Is the CCSD density matrix that of any state? Dimethylberyllium (CH₃BeCH₃) with Be–C at 2.1 Å, (4e, 6o)

The model geometry is D3d, with these bond lengths in Å: each Be–C 1.72; C1–H1, C1–H2, C1–H3, C2–H4, C2–H5, C2–H6 1.09. Angles: C1–Be–C2 180°, H1–C1–Be 114°. Dihedrals: H1–C1–C2–H4 60°, H3–C1–C2–H4 180°. From there Be–C1 and Be–C2 are set to 2.1 Å, the pieces moving rigidly. H is the Coulomb Hamiltonian of 4 electrons in the 6 natural orbitals of a ¹Ag CASSCF/cc-pVDZ solution, with 9 inner orbitals (4 ag, 1 bg, 1 au, 3 bu) kept full. This finite model is defined by its integrals in double precision, and its lower bounds say nothing about the continuum.

Orbitals (C2h labels; main atomic weights):
1 (ag): σ(Be–C); C 2p 46%, Be 2s 44%
2 (bu): σ(Be–C); C 2p 66%, C 2s 18%
3 (ag): σ*(Be–C); Be 2s 53%, C 2p 32%
4 (bu): σ*(Be–C); Be 2p 80%, C 2p 11%
5 (au), 6 (bu): Be 2p

The determinant Φ with occupations |220000⟩ lies at −93.8099 hartree. E is H's lowest singlet eigenvalue, in millihartree (mEh) from there, and −E will be called the correlation energy. Which positivity conditions do the CCSD moments break, and does that take the CCSD energy below E?

Energy bounds are rounded outwards (lower ones down, upper ones up), and the Hartree–Fock, MP2, CCSD and CCSD(T) energies towards E. The bounds' gaps, and the percentages that follow, come from the printed numbers.

⟨H⟩ is linear in the one- and two-electron density matrices (the moments), so its minimum under conditions that every state obeys is a lower bound, here certified in interval arithmetic. The minimizing moments are called the optimum. With annihilators a, occupations n = a†a and their total N, ⟨B†B⟩ ≥ 0 for any linear combination B of monomials aa (D), a†a† (Q) or a†a (G). For aaa (T1) or a†aa (T2), the three-electron terms cancel in ⟨B†B + BB†⟩ ≥ 0. The moments are spin-invariant, and obey the sum rules ⟨X(N − 4)⟩ = ⟨XS_z⟩ = 0 for X = 1 or a†a.

Full CI (37 ¹Ag functions) gives a state Ψ with the leading weights |220000⟩ 0.957, |111100⟩ 0.016, |202000⟩ 0.011, |022000⟩ 0.0053, |200200⟩ 0.0030, |020020⟩ 0.0023. Ψ proves E ≤ −41.949 and is numerically exact, so a lower bound's gap to that is its own slack. MP2, CCSD (iterated from the CISD amplitudes) and CCSD(T) are floating-point values for the same H, on the restricted Hartree–Fock solution that Φ relaxes to. Its HOMO–LUMO gap is 0.59 hartree. In mEh from Φ, it lies at −0.144, MP2 at −25.859, CCSD at −41.593 and CCSD(T) at −41.781.

The CCSD moments are symmetrized matrix elements between its left (Λ) and right states. They obey the sum rules and give its energy, but since the two states differ, squares need not be positive. Like the optima, they are uncertified. In this selection, n with no arrow counts both spins, and S is an orbital's spin.
rounded mean of | Ψ | CCSD | DQG+T1+T2 | DQG
n₁ | 1.960 | 1.961 | 1.960 | 1.960
n₂ | 1.954 | 1.956 | 1.954 | 1.948
n₃ | 0.050 | 0.049 | 0.050 | 0.052
n₄ | 0.026 | 0.026 | 0.026 | 0.027
n₅, n₆ | 0.005 | 0.004 | 0.005 | 0.007
a†₃↑a†₃↓a₂↓a₂↑ | −0.104 | −0.102 | −0.104 | −0.116
a†₃↑a†₃↓a₁↓a₁↑ | −0.072 | −0.073 | −0.072 | −0.071
a†₄↑a†₄↓a₂↓a₂↑ | −0.055 | −0.055 | −0.055 | −0.049
S₁·S₂ | −0.012 | −0.012 | −0.012 | −0.006

An eigenvalue is the least value of a condition's mean square over B with coefficients of norm 1. For the CCSD moments:
condition | eigenvalue | its operator B
D | −0.00006 | 0.92 a₄↓a₄↑ + 0.27 a₅↓a₅↑ + 0.27 a₆↓a₆↑ + …
Q | above −10⁻⁵ | –
G | −0.00005 | 0.69 a†₁↑a₄↑ + 0.69 a†₁↓a₄↓ + 0.14 a†₂↑a₃↑ + 0.14 a†₂↓a₃↓ + …
T1 | −0.00001 | 0.93 a₄↑a₂↓a₂↑ − 0.27 a₃↑a₂↑a₁↓ + 0.23 a₃↑a₂↓a₁↑ − 0.11 a₄↑a₁↓a₁↑ + …
T2 | −0.00009 | 0.60 n₄↑a₂↑ + 0.58 n₄↓a₂↑ + 0.36 a†₄↓a₃↓a₁↑ + 0.31 a†₄↑a₃↑a₁↑ + 0.12 n₃↓a₂↑ + …

CCSD violates D, for example on orbitals 1, 2 [σ(Be–C)] and 4 [σ*(Be–C)]. Take B₁ = a₁↓a₁↑, B₂ = a₂↓a₂↑ and B₃ = a₄↓a₄↑.
rounded mean of | Ψ | CCSD
B₁†B₁ = n₁↑n₁↓ | 0.97151 | 0.97216
B₂†B₂ = n₂↑n₂↓ | 0.96892 | 0.96968
B₃†B₃ = n₄↑n₄↓ | 0.00494 | 0.00487
B₁†B₂ = a†₁↑a†₁↓a₂↓a₂↑ | 0.01013 | 0.01039
B₁†B₃ = a†₁↑a†₁↓a₄↓a₄↑ | −0.04080 | −0.04177
B₂†B₃ = a†₂↑a†₂↓a₄↓a₄↑ | −0.05525 | −0.05545
For B = 2B₁ + 3B₂ + 50B₃, the last column gives ⟨B†B⟩ = 4×0.97216 + 9×0.96968 + 2500×0.00487 + 12×0.01039 − 200×0.04177 − 300×0.05545 = −0.07356, against 0.34288 in Ψ.

CCSD violates G, for example on orbitals 1, 2 [σ(Be–C)] and 3, 4 [σ*(Be–C)]. Take B₁ = a†₄↑a₂↓, B₂ = a†₃↑a₁↓ and B₃ = a†₂↑a₄↓.
rounded mean of | Ψ | CCSD
B₁†B₁ = n₂↓(1−n₄↑) = n₂↓ − n₂↓n₄↑ | 0.970658 | 0.971314
B₂†B₂ = n₁↓(1−n₃↑) = n₁↓ − n₁↓n₃↑ | 0.963812 | 0.964851
B₃†B₃ = (1−n₂↑)n₄↓ = n₄↓ − n₂↑n₄↓ | 0.006682 | 0.006500
B₁†B₂ = a†₂↓a₄↑a†₃↑a₁↓ = −a†₂↓a†₃↑a₄↑a₁↓ | 0.007395 | 0.007538
B₁†B₃ = a†₂↓a₄↑a†₂↑a₄↓ = −a†₂↑a†₂↓a₄↓a₄↑ | 0.055249 | 0.055455
B₂†B₃ = a†₁↓a₃↑a†₂↑a₄↓ = a†₁↓a†₂↑a₄↓a₃↑ | 0.057434 | 0.057375
For B = B₁ + B₂ − 17B₃, the last column gives ⟨B†B⟩ = 0.971314 + 0.964851 + 289×0.006500 + 2×0.007538 − 34×0.055455 − 34×0.057375 = −0.006479, against 0.049136 in Ψ.

CCSD violates T1, for example on orbitals 1, 2 [σ(Be–C)] and 3, 4 [σ*(Be–C)]. Take B₁ = a₄↑a₃↓a₃↑, B₂ = a₄↑a₁↓a₁↑, B₃ = a₄↑a₂↓a₂↑ and B₄ = a₃↑a₂↑a₁↓ (braces are anticommutators).
rounded mean of | Ψ | CCSD
{B₁†, B₁} = n₃↑n₃↓n₄↑ + (1−n₃↑)(1−n₃↓)(1−n₄↑) = 1 − n₃↑ − n₃↓ − n₄↑ + n₃↑n₃↓ + n₃↑n₄↑ + n₃↓n₄↑ | 0.962330 | 0.962526
{B₂†, B₂} = n₁↑n₁↓n₄↑ + (1−n₁↑)(1−n₁↓)(1−n₄↑) | 0.013063 | 0.012753
{B₃†, B₃} = n₂↑n₂↓n₄↑ + (1−n₂↑)(1−n₂↓)(1−n₄↑) | 0.012888 | 0.012470
{B₄†, B₄} = n₁↓n₂↑n₃↑ + (1−n₁↓)(1−n₂↑)(1−n₃↑) | 0.009576 | 0.009484
{B₁†, B₂} = [n₄↑ + (1−n₄↑)]a†₃↑a†₃↓a₁↓a₁↑ = a†₃↑a†₃↓a₁↓a₁↑ | −0.072463 | −0.072785
{B₁†, B₃} = [n₄↑ + (1−n₄↑)]a†₃↑a†₃↓a₂↓a₂↑ = a†₃↑a†₃↓a₂↓a₂↑ | −0.104081 | −0.101782
{B₁†, B₄} = [n₃↑ + (1−n₃↑)]a†₃↓a†₄↑a₂↑a₁↓ = a†₃↓a†₄↑a₂↑a₁↓ | −0.068337 | −0.067990
{B₂†, B₃} = [n₄↑ + (1−n₄↑)]a†₁↑a†₁↓a₂↓a₂↑ = a†₁↑a†₁↓a₂↓a₂↑ | 0.010126 | 0.010386
{B₂†, B₄} = −[n₁↓ + (1−n₁↓)]a†₁↑a†₄↑a₃↑a₂↑ = −a†₁↑a†₄↑a₃↑a₂↑ | 0.008785 | 0.008932
{B₃†, B₄} = −[n₂↑ + (1−n₂↑)]a†₂↓a†₄↑a₃↑a₁↓ = −a†₂↓a†₄↑a₃↑a₁↓ | 0.010009 | 0.009993
For B = B₁ − 2B₂ + 16B₃ − 8B₄, the last column gives ⟨B†B + BB†⟩ = 0.962526 + 4×0.012753 + 256×0.012470 + 64×0.009484 + 4×0.072785 − 32×0.101782 + 16×0.067990 − 64×0.010386 + 32×0.008932 − 256×0.009993 = −0.002298, against 0.050178 in Ψ.

CCSD violates T2, for example on orbitals 1, 2 [σ(Be–C)] and 3, 4 [σ*(Be–C)]. Take B₁ = a†₂↓a₄↑a₃↑, B₂ = a†₃↓a₄↑a₂↑ and B₃ = a†₄↓a₄↑a₁↑.
rounded mean of | Ψ | CCSD
{B₁†, B₁} = (1−n₂↓)n₃↑n₄↑ + n₂↓(1−n₃↑)(1−n₄↑) = n₂↓ − n₂↓n₃↑ − n₂↓n₄↑ + n₃↑n₄↑ | 0.962283 | 0.962484
{B₂†, B₂} = n₂↑(1−n₃↓)n₄↑ + (1−n₂↑)n₃↓(1−n₄↑) | 0.012793 | 0.012428
{B₃†, B₃} = n₁↑n₄↑(1−n₄↓) + (1−n₁↑)(1−n₄↑)n₄↓ | 0.009482 | 0.009484
{B₁†, B₂} = −[n₄↑ + (1−n₄↑)]a†₃↑a†₃↓a₂↓a₂↑ = −a†₃↑a†₃↓a₂↓a₂↑ | 0.104081 | 0.101782
{B₁†, B₃} = −[n₄↑ + (1−n₄↑)]a†₃↑a†₄↓a₂↓a₁↑ = −a†₃↑a†₄↓a₂↓a₁↑ | 0.068337 | 0.067990
{B₂†, B₃} = −[n₄↑ + (1−n₄↑)]a†₂↑a†₄↓a₃↓a₁↑ = −a†₂↑a†₄↓a₃↓a₁↑ | 0.010009 | 0.009993
For B = B₁ − 16B₂ + 10B₃, the last column gives ⟨B†B + BB†⟩ = 0.962484 + 256×0.012428 + 100×0.009484 − 32×0.101782 + 20×0.067990 − 320×0.009993 = −0.002532, against 0.018759 in Ψ.

The lower bounds L are:
conditions | L | gap over −E | seconds
DQ | −61.289 | 46% | 0.05
DQG | −43.279 | 3.2% | 0.09
DQG+T1 | −42.320 | 0.88% | 0.1
DQG+T1+T2 | −41.952 | 0.0072% | 0.4
Each comes with an identity ⟨H⟩ − L = a sum of squares, which holds for any moments that obey the sum rules. Split by condition, the certificates found give, in mEh:
certificate | moments | D | Q | G | T1 | T2 | rounding | ⟨H⟩ − L
DQ | Ψ | 15.537 | 3.803 | – | – | – | 0.000 | 19.340
DQ | CCSD | 15.744 | 3.953 | – | – | – | −0.001 | 19.696
DQG | Ψ | 0.362 | 0.175 | 0.793 | – | – | 0.000 | 1.330
DQG | CCSD | 0.510 | 0.235 | 0.942 | – | – | −0.001 | 1.686
DQG+T1 | Ψ | 0.116 | 0.000 | 0.136 | 0.118 | – | 0.001 | 0.371
DQG+T1 | CCSD | 0.261 | 0.000 | 0.204 | 0.262 | – | 0.000 | 0.727
DQG+T1+T2 | Ψ | 0.001 | 0.000 | 0.000 | 0.001 | 0.001 | 0.000 | 0.003
DQG+T1+T2 | CCSD | 0.075 | 0.000 | 0.000 | 0.023 | 0.261 | 0.000 | 0.359

CCSD is at least 0.356 mEh above E (about 0.85% of −E), although no state has its moments. CCSD(T) is at least 0.168 mEh above E (about 0.40% of −E). MP2 is at least 16.090 mEh above E (about 38% of −E).